Two-electron density-matrix bounds for aminoborane (H₂BNH₂), (12e, 12o)

The model geometry is planar C2v, with these bond lengths in Å: B–N 1.39; B–H1, B–H2 1.21; N–H3, N–H4 1.01. Angles: H1–B–N 119°, H3–N–B 123°. H is the Coulomb Hamiltonian of 12 electrons in the 12 natural orbitals of a ¹A₁ CASSCF/cc-pVDZ solution, with 2 inner orbitals (2 a₁) kept full. This finite model is defined by its integrals in double precision, and its lower bounds say nothing about the continuum.

Orbitals (C2v labels; main atomic weights):
1 (a₁): σ(B–N, B–H); B 2s 34%, N 2s 30%, H1/H2 1s 21%
2 (a₁): σ(B–N, B–H, N–H); N 2s 31%, H1/H2 1s 25%, B 2p 21%
3 (b₂): σ(B–H); B 2p 47%, H1/H2 1s 44%
4 (a₁): σ(B–N); N 2p 57%, H3/H4 1s 20%
5 (b₂): σ(N–H); N 2p 54%, H3/H4 1s 37%
6 (b₁): π(B–N); N 2p 80%, B 2p 19%
7 (b₁): π*(B–N); B 2p 50%, N 2p 16%, non-valence 34%
8 (a₁): σ*(B–N, B–H, N–H); H3/H4 1s 36%, B 2s 23%, N 2p 22%
9 (b₂): σ*(N–H); H3/H4 1s 57%, N 2p 35%
10 (a₁): σ*(B–N, B–H, N–H); B 2s 32%, H1/H2 1s 22%, H3/H4 1s 22%
11 (b₂): σ*(B–H); H1/H2 1s 49%, B 2p 47%
12 (a₁): σ*(B–N); B 2p 54%, H1/H2 1s 17%

The determinant Φ with occupations |222222000000⟩ lies at −81.4973 hartree. E is H's lowest singlet eigenvalue, in millihartree (mEh) from there, and −E will be called the correlation energy. How closely does each positivity condition bound E, and what does it forbid?

Energy bounds are rounded outwards (lower ones down, upper ones up). The gaps and percentages that follow come from the printed numbers, and are rounded down where marked ≥.

⟨H⟩ is linear in the one- and two-electron density matrices (the moments), so its minimum under conditions that every state obeys is a lower bound, here certified in interval arithmetic. The minimizing moments are called the optimum. With annihilators a, occupations n = a†a and their total N, ⟨B†B⟩ ≥ 0 for any linear combination B of monomials aa (D), a†a† (Q) or a†a (G). For aaa (T1) or a†aa (T2), the three-electron terms cancel in ⟨B†B + BB†⟩ ≥ 0. The moments are spin-invariant, and obey the sum rules ⟨X(N − 12)⟩ = ⟨XS_z⟩ = 0 for X = 1 or a†a. So the 12 electrons form 21 singlet and 45 triplet pairs, as do the 12 holes. The 1,710 distinct moments fill blocks of these sizes.
operators | A₁ | A₂ | B₁ | B₂
D, Q, spin 0 | 34 | 8 | 12 | 24
D, Q, spin 1 | 22 | 8 | 12 | 24
G, spin 0 | 56 | 16 | 24 | 48
G, spin 1 | 56 | 16 | 24 | 48
T1, spin 1/2 | 190 | 96 | 106 | 180
T1, spin 3/2 | 62 | 48 | 42 | 68
T2, spin 1/2 | 576 | 288 | 320 | 544
T2, spin 3/2 | 252 | 144 | 148 | 248

H couples Φ by V = 143 mEh to a function with occupations |222220200000⟩ that lies Δ = 1349 above it, so those two alone reach about Δ/2 − √(V² + Δ²/4) = −15. Full CI (58,096 ¹A₁ functions) gives a state Ψ with the leading weights |222222000000⟩ 0.938, |222220200000⟩ 0.0067, |222121110000⟩ 0.0035, |222112011000⟩ 0.0034, |222211101000⟩ 0.0033, |222202002000⟩ 0.0032 and occupations 1.987, 1.982, 1.980, 1.977, 1.976, 1.969, 0.030, 0.022, 0.022, 0.022, 0.017, 0.016. Ψ proves E ≤ −141.418 and is numerically exact, so a lower bound's gap to that is its own slack. Among cheaper upper bounds, CISD (229 functions) gives −132.8, CISDT (1,659 functions) gives −133.2 and CISDTQ (7,454 functions) gives −141.13.

In the ladder, Pauli caps each spin orbital at one electron. An eigenvalue is the least value of a condition's mean square over B with coefficients of norm 1, and the last column has those below −10⁻⁵ of the next two conditions, at each optimum.
conditions | E ≥ | gap | gap over −E | seconds | eigenvalues
D | −11784 | 11642.582 | 8233% | 1.3 | Q −4.8, G −29
D+Pauli | −8543 | 8401.582 | 5941% | 1.5 | Q −1.0, G −9.4
DQ | −3360 | 3218.582 | 2276% | 1.4 | G −5.0, T1 −0.50
DG | −172.9 | 31.482 | 22% | 2.2 | Q −0.031, T1 −0.030
DQG | −166.6 | 25.182 | 18% | 2.4 | T1 −0.0082, T2 −0.015
DQG+T1 | −149.98 | 8.562 | 6.1% | 6.1 | T2 −0.0041
DQG+T2 | −141.935 | 0.517 | 0.37% | 62 | –
DQG+T1+T2 | −141.935 | 0.517 | 0.37% | 68 | –

D alone lets orbital 2 [σ(B–N, B–H, N–H)] hold 5.13 electrons, and Pauli closes 28% of the D gap.

The D+Pauli optimum violates Q, for example on orbitals 2 [σ(B–N, B–H, N–H)] and 3 [σ(B–H)]. For B = a†₂↑a†₃↑, B†B = (1−n₂↑)(1−n₃↑) = 1 − n₂↑ − n₃↑ + n₂↑n₃↑ has the rounded mean 0.000 in Ψ, but −0.873 in that optimum. In all, Q closes 62% of the D+Pauli gap. Imposing this inequality alone gives E ≥ −8488, or 1.1% of the gain from Q. All of Q on these 2 orbitals gives E ≥ −8437, or 2.0% of that gain.

The DQ optimum violates G, for example on orbitals 6 [π(B–N)] and 7 [π*(B–N)]. For B = a†₆↑a₇↑, B†B = (1−n₆↑)n₇↑ = n₇↑ − n₆↑n₇↑ has the mean 0.014 in Ψ, but −1.768 in that optimum. In all, G closes 99.2% of the DQ gap. Imposing this inequality alone gives E ≥ −3303, or 1.8% of the gain from G. All of G on these 2 orbitals gives E ≥ −3285, or 2.3% of that gain.

The DG optimum violates Q, for example on orbitals 5 [σ(N–H)], 6 [π(B–N)] and 7 [π*(B–N)]. Take B₁ = a†₇↑a†₇↓, B₂ = a†₆↑a†₆↓ and B₃ = a†₅↑a†₅↓.
rounded mean of | Ψ | DG
B₁†B₁ = (1−n₇↑)(1−n₇↓) = 1 − n₇↑ − n₇↓ + n₇↑n₇↓ | 0.977 | 0.978
B₂†B₂ = (1−n₆↑)(1−n₆↓) = 1 − n₆↑ − n₆↓ + n₆↑n₆↓ | 0.008 | 0.006
B₃†B₃ = (1−n₅↑)(1−n₅↓) = 1 − n₅↑ − n₅↓ + n₅↑n₅↓ | 0.005 | 0.006
B₁†B₂ = a₇↓a₇↑a†₆↑a†₆↓ = a†₆↑a†₆↓a₇↓a₇↑ | −0.084 | −0.092
B₁†B₃ = a₇↓a₇↑a†₅↑a†₅↓ = a†₅↑a†₅↓a₇↓a₇↑ | −0.003 | −0.017
B₂†B₃ = a₆↓a₆↑a†₅↑a†₅↓ = a†₅↑a†₅↓a₆↓a₆↑ | 0.001 | −0.008
For B = B₁ + 6B₂ + 4B₃, the last column gives ⟨B†B⟩ = 0.978 + 36×0.006 + 16×0.006 − 12×0.092 − 8×0.017 − 48×0.008 = −0.334, against 0.361 in Ψ. In all, Q closes 20% of the DG gap. Imposing this 3×3 block alone gives E ≥ −172.7, or 3.2% of the gain from Q. All of Q on these 3 orbitals gives E ≥ −172.7, or 3.2% of that gain.

The DQG optimum violates T1, for example on orbitals 1 [σ(B–N, B–H)], 7 [π*(B–N)], 8 [σ*(B–N, B–H, N–H)] and 12 [σ*(B–N)]. Take B₁ = a₈↑a₇↑a₁↓ and B₂ = a₁₂↑a₇↑a₁↓ (braces are anticommutators).
rounded mean of | Ψ | DQG
{B₁†, B₁} = n₁↓n₇↑n₈↑ + (1−n₁↓)(1−n₇↑)(1−n₈↑) = 1 − n₁↓ − n₇↑ − n₈↑ + n₁↓n₇↑ + n₁↓n₈↑ + n₇↑n₈↑ | 0.0055 | 0.0021
{B₂†, B₂} = n₁↓n₇↑n₁₂↑ + (1−n₁↓)(1−n₇↑)(1−n₁₂↑) | 0.0048 | −0.0002
{B₁†, B₂} = [n₁↓n₇↑ − (1−n₁↓)(1−n₇↑)]a†₈↑a₁₂↑ = −(1 − n₁↓ − n₇↑)a†₈↑a₁₂↑ | 0.0004 | −0.0020
The last column's −0.0002 for B₂ is already impossible, and the cross term makes it worse. For B = B₁ + B₂, ⟨B†B + BB†⟩ = 0.0021 − 0.0002 − 2×0.0020 = −0.0021, against 0.0111 in Ψ. In all, T1 closes 66% of the DQG gap. Imposing this 2×2 block alone gains next to nothing. All of T1 on these 4 orbitals gains next to nothing.

The DQG optimum violates T2, for example on orbitals 1 [σ(B–N, B–H)], 6 [π(B–N)], 7 [π*(B–N)] and 10 [σ*(B–N, B–H, N–H)]. Take B₁ = a†₁↓a₁₀↑a₇↑ and B₂ = a†₇↓a₇↑a₆↑.
rounded mean of | Ψ | DQG
{B₁†, B₁} = (1−n₁↓)n₇↑n₁₀↑ + n₁↓(1−n₇↑)(1−n₁₀↑) = n₁↓ − n₁↓n₇↑ − n₁↓n₁₀↑ + n₇↑n₁₀↑ | 0.9706 | 0.9784
{B₂†, B₂} = n₆↑n₇↑(1−n₇↓) + (1−n₆↑)(1−n₇↑)n₇↓ | 0.0019 | 0.0001
{B₁†, B₂} = [n₇↑ + (1−n₇↑)]a†₇↓a†₁₀↑a₆↑a₁↓ = a†₇↓a†₁₀↑a₆↑a₁↓ | 0.0160 | 0.0413
In the last column the cross term's size exceeds the Cauchy–Schwarz limit √(0.9784×0.0001) = 0.0099. For B = B₁ − 15B₂, ⟨B†B + BB†⟩ = 0.9784 + 225×0.0001 − 30×0.0413 = −0.2381, against 0.9181 in Ψ. In all, T2 closes 98% of the DQG gap. Imposing this 2×2 block alone gains next to nothing. All of T2 on these 4 orbitals gives E ≥ −166.3, or 1.2% of the gain from T2.

T2 closes 94% of the DQG+T1 gap. Its eigenvalue −0.0041 at that optimum belongs to B = 0.36 n₁₁↑a₃↑ + 0.30 n₁₁↓a₃↑ − 0.24 n₃↓a₃↑ + 0.15 n₉↑a₅↑ + 0.14 a†₈↓a₁₀↓a₃↑ + …

The optima's moments, here and above, are uncertified. In this selection, n with no arrow counts both spins, and S is an orbital's spin.
rounded mean of | Ψ | DQG+T1+T2 | DQG+T1 | DQG | DQ
n₁ | 1.987 | 1.987 | 1.986 | 1.980 | 1.000
n₂ | 1.982 | 1.982 | 1.981 | 1.976 | 1.000
n₃ | 1.980 | 1.980 | 1.978 | 1.977 | 1.000
n₄ | 1.977 | 1.977 | 1.974 | 1.974 | 1.000
n₅ | 1.976 | 1.975 | 1.974 | 1.973 | 1.000
n₆ | 1.969 | 1.969 | 1.966 | 1.963 | 1.000
n₇ | 0.030 | 0.031 | 0.033 | 0.037 | 1.000
n₈ | 0.022 | 0.022 | 0.025 | 0.026 | 1.000
n₉ | 0.022 | 0.022 | 0.025 | 0.027 | 1.000
n₁₀ | 0.022 | 0.022 | 0.025 | 0.024 | 1.000
n₁₁ | 0.017 | 0.017 | 0.018 | 0.022 | 1.000
n₁₂ | 0.016 | 0.016 | 0.017 | 0.021 | 1.000
a†₇↑a†₇↓a₆↓a₆↑ | −0.084 | −0.084 | −0.085 | −0.086 | −1.052
a†₉↑a†₉↓a₅↓a₅↑ | −0.058 | −0.059 | −0.062 | −0.066 | 0.014
a†₁₁↑a†₁₁↓a₃↓a₃↑ | −0.052 | −0.052 | −0.057 | −0.060 | 0.055
S₆·S₇ | −0.008 | −0.008 | −0.008 | −0.008 | 1.673
S₅·S₉ | −0.005 | −0.005 | −0.005 | −0.004 | −0.151

So −141.935 ≤ E ≤ −141.418. CISD provably holds at least 132.8/166.6 ≥ 79.7% of the correlation energy by DQG, and 132.8/141.935 ≥ 93.5% by DQG+T1+T2.